Lattice gas on a chain with the infinite-range repulsion 64(1/2)ʳ, altered at short range

Each site of an infinite chain holds at most one classical particle, and every pair at distance r costs V(r) = 64(1/2)ʳ, except that V(1) = 16. Bound the least energy per site, E₀, over all configurations of density θ = 2/7, 2/5, 7/11 or 7/10.

Bounds, including those on the terms of a sum, are rounded outwards (lower ones down, upper ones up). Gaps come from the printed bounds.

Number the particles along the chain. The distance from one to its k-th successor is an integer with mean k/θ. If a potential U is convex, Jensen's inequality says that it costs least when that distance takes only the two nearest integers. Summing over k gives Hubbard's lower bound.

Here V = 16, 16, 8, 4, 2, 1, … is not convex, as its second difference is −8 at r = 2. The greatest convex U below V differs from it in U(2) = 12.

Another bound treats distances below R exactly, by a linear program over the frequencies of R-site windows. The positive tail can be dropped, or kept as a convex potential by extending it linearly inwards. For R = 2 the extension is 24 at r = 1, which leaves −8 for the windows. Hubbard's bound on the convex part is then added to theirs.

At θ = 2/7, k = 1 to 2 cost at least (U(3) + U(4))/2 = 6 and U(7) = 0.5 per particle. Each further 2 in k adds 7 to the distances, and all those terms add at least 0.0511. The sum, times θ, gives E₀ ≥ 1.8717. Particles at ⌊k/θ⌋ repeat 1001000 and have just these distances, at all of which U = V, so they are a ground state, and the same series, rounded up, gives E₀ ≤ 1.8718.

At θ = 2/5, k = 1 to 2 cost at least (U(2) + U(3))/2 = 10 and U(5) = 2 per particle. Each further 2 in k adds 5 to the distances, and all those terms add at least 0.4516. The sum, times θ, gives E₀ ≥ 4.9806. The most even pattern, 10100 repeated, has E ≤ 5.7807. Repeating 11000 does better, with E ≤ 5.0581. So Hubbard's bound leaves a gap of 1.5% of that energy. The table gives the lower bounds from windows, with their gaps.

R | tail dropped | tail kept
2 | 0 (100%) | 2.5806 (49%)
6 | 4.8000 (5.1%) | 4.9806 (1.5%)
8 | 5.0000 (1.1%) | 5.0556 (0.049%)
10 | 5.0250 (0.65%) | 5.0556 (0.049%)

So 5.0556 ≤ E₀ ≤ 5.0581.

At θ = 7/11, k = 1 to 7 cost at least (3U(1) + 4U(2))/7 ≥ 13.71428, (6U(3) + U(4))/7 ≥ 7.42857, (2U(4) + 5U(5))/7 ≥ 2.57142, (5U(6) + 2U(7))/7 ≥ 0.85714, (U(7) + 6U(8))/7 ≥ 0.28571, (4U(9) + 3U(10))/7 ≥ 0.09821 and U(11) = 0.03125 per particle. Each further 7 in k adds 11 to the distances, and all those terms add at least 0.01667. The sum, times θ, gives E₀ ≥ 15.911. The most even pattern, 11011011010 repeated, has E ≤ 17.366. Domains that repeat 11100 on 5/11 and 110 on 6/11 of the chain do better, with E ≤ 17.053. So Hubbard's bound leaves a gap of 6.7%.

R | tail dropped | tail kept
2 | 4.363 (74%) | 14.456 (15%)
6 | 16.181 (5.1%) | 17.002 (0.30%)
8 | 16.863 (1.1%) | 17.047 (0.035%)
10 | 17.000 (0.31%) | 17.047 (0.035%)

So 17.047 ≤ E₀ ≤ 17.053.

At θ = 7/10, k = 1 to 7 cost at least (4U(1) + 3U(2))/7 ≥ 14.2857, (U(2) + 6U(3))/7 ≥ 8.5714, (5U(4) + 2U(5))/7 ≥ 3.4285, (2U(5) + 5U(6))/7 ≥ 1.2857, (6U(7) + U(8))/7 ≥ 0.4642, (3U(8) + 4U(9))/7 ≥ 0.1785 and U(10) = 0.0625 per particle. Each further 7 in k adds 10 to the distances, and all those terms add at least 0.0388. The sum, times θ, gives E₀ ≥ 19.820. The most even pattern, 1110110110 repeated, has E ≤ 21.421. No period of up to 18 sites does better. So Hubbard's bound leaves a gap of 7.5%.

R | tail dropped | tail kept
2 | 6.400 (70%) | 19.020 (11%)
6 | 20.400 (4.8%) | 21.420 (0.0047%)
8 | 21.200 (1.0%) | 21.420 (0.0047%)
10 | 21.350 (0.33%) | 21.420 (0.0047%)

So 21.420 ≤ E₀ ≤ 21.421, which meet to within rounding.

The linear programs took 0.5 s.